Counting the levels of FO¹⁶⁺ under −12.5 at R = 0.8

An electron in ℝ³ has H = −½Δ − 9/r_A − 8/r_B in atomic units, with A and B fixed 0.8 apart. How many states, not counting spin, lie below E = −12.5?

Intervals for energies are rounded outwards (lower ends down, upper ends up). The percentage comes from the printed numbers.

The united atom, of charge 17, has n < 17/5 there, or 1 + 4 + 9 = 14 states. The classical phase space holds 10.6. None of this is a proof.

With ξ = (r_A+r_B)/0.8, η = (r_B−r_A)/0.8 and axial angular momentum ±m, 2r_Ar_B(H + 12.5) splits into
X = −∂(ξ²−1)∂ + m²/(ξ²−1) + 4(ξ²−1) − 13.6ξ and Y = −∂(1−η²)∂ + m²/(1−η²) + 4(1−η²) − 0.8η.
Its positive prefactor keeps the number of negative directions, so each pair of eigenvalues with αᵢ + βⱼ < 0 is one level under −12.5, whose united-atom name has l = j+m and n = i+l+1. On Laguerre and Legendre series X and Y are diagonal plus squares. Dropping all squares gives αᵢ ≥ 4(2i+m+1) − m²/4 − 21.76 and βⱼ ≥ l(l+1) − 0.8. Keeping the squares among the first N and L coefficients raises these floors, and setting the other coefficients to zero gives ceilings. That brackets the number of levels at each m:
N | L | m=0 | m=1 | m≥2 | states | time
0 | 0 | 0–9 | 0–5 | 0–1 | 0–21 | 1 ms
2 | 3 | 5–8 | 2 | 0 | 9–12 | 5 ms
3 | 5 | 5–6 | 2 | 0 | 9–10 | 6 ms
4 | 7 | 5 | 2 | 0 | 9 | 8 ms

Here are the eigenvalues, each certified to a unit in its last place, and the last β with which each α has a negative sum. All of them grow with m, so the first empty m ends the list.
m = 0: α = −13.0, −6.6, 3.1, …; β = 2.2, 3.7, 8.1, 14.0, …. −13.0 pairs up to 8.1 (1sσ to 3dσ); −6.6 pairs up to 3.7 (2sσ, 3pσ).
m = 1: α = −11.3, −2.6, …; β = 5.1, 8.2, 14.2, …. −11.3 pairs up to 8.2 (2pπ, 3dπ).
m = 2: α = −9.1, …; β = 9.4, …. No sum is negative.
That makes exactly 5 + 2×(2) = 9 states.

Compared with the united atom, 3sσ, 3pπ and 3dδ have risen above −12.5. The last level in is 3pσ, in [−15.67, −15.66], and the first out is 3dδ, in [−12.29, −12.28]. Phase space was 18% too high.

At R = 1.6, X's last terms become 16(ξ²−1) − 27.2ξ, and Y's 16(1−η²) − 1.6η.
m = 0: α = −22.03, −8.42, 9.18, …; β = 5.55, 8.27, 16.08, 20.42, 28.38, …. −22.03 pairs up to 20.42 (1sσ to 4fσ); −8.42 pairs up to 8.27 (2sσ, 3pσ).
m = 1: α = −16.4, −0.5, …; β = 12.4, 14.8, 21.4, …. −16.4 pairs up to 14.8 (2pπ, 3dπ).
m = 2: α = −10.6, …; β = 18.8, …. No sum is negative.
That makes exactly 6 + 2×(2) = 10 states. From R = 0.8, the list gains 4fσ.

At R = 3.2, X's last terms become 64(ξ²−1) − 54.4ξ, and Y's 64(1−η²) − 3.2η.
m = 0: α = −41.0, −11.6, …; β = 12.0, 17.9, 39.9, 44.8, …. −41.0 pairs up to 39.9 (1sσ to 3dσ).
m = 1: α = −27.4, 4.1, …; β = 27.1, 32.6, …. −27.4 pairs up to 27.1 (2pπ).
m = 2: α = −13.7, …; β = 42.1, …. No sum is negative.
That makes exactly 3 + 2×(1) = 5 states. From R = 0.8, the list loses 2sσ, 3dπ and 3pσ.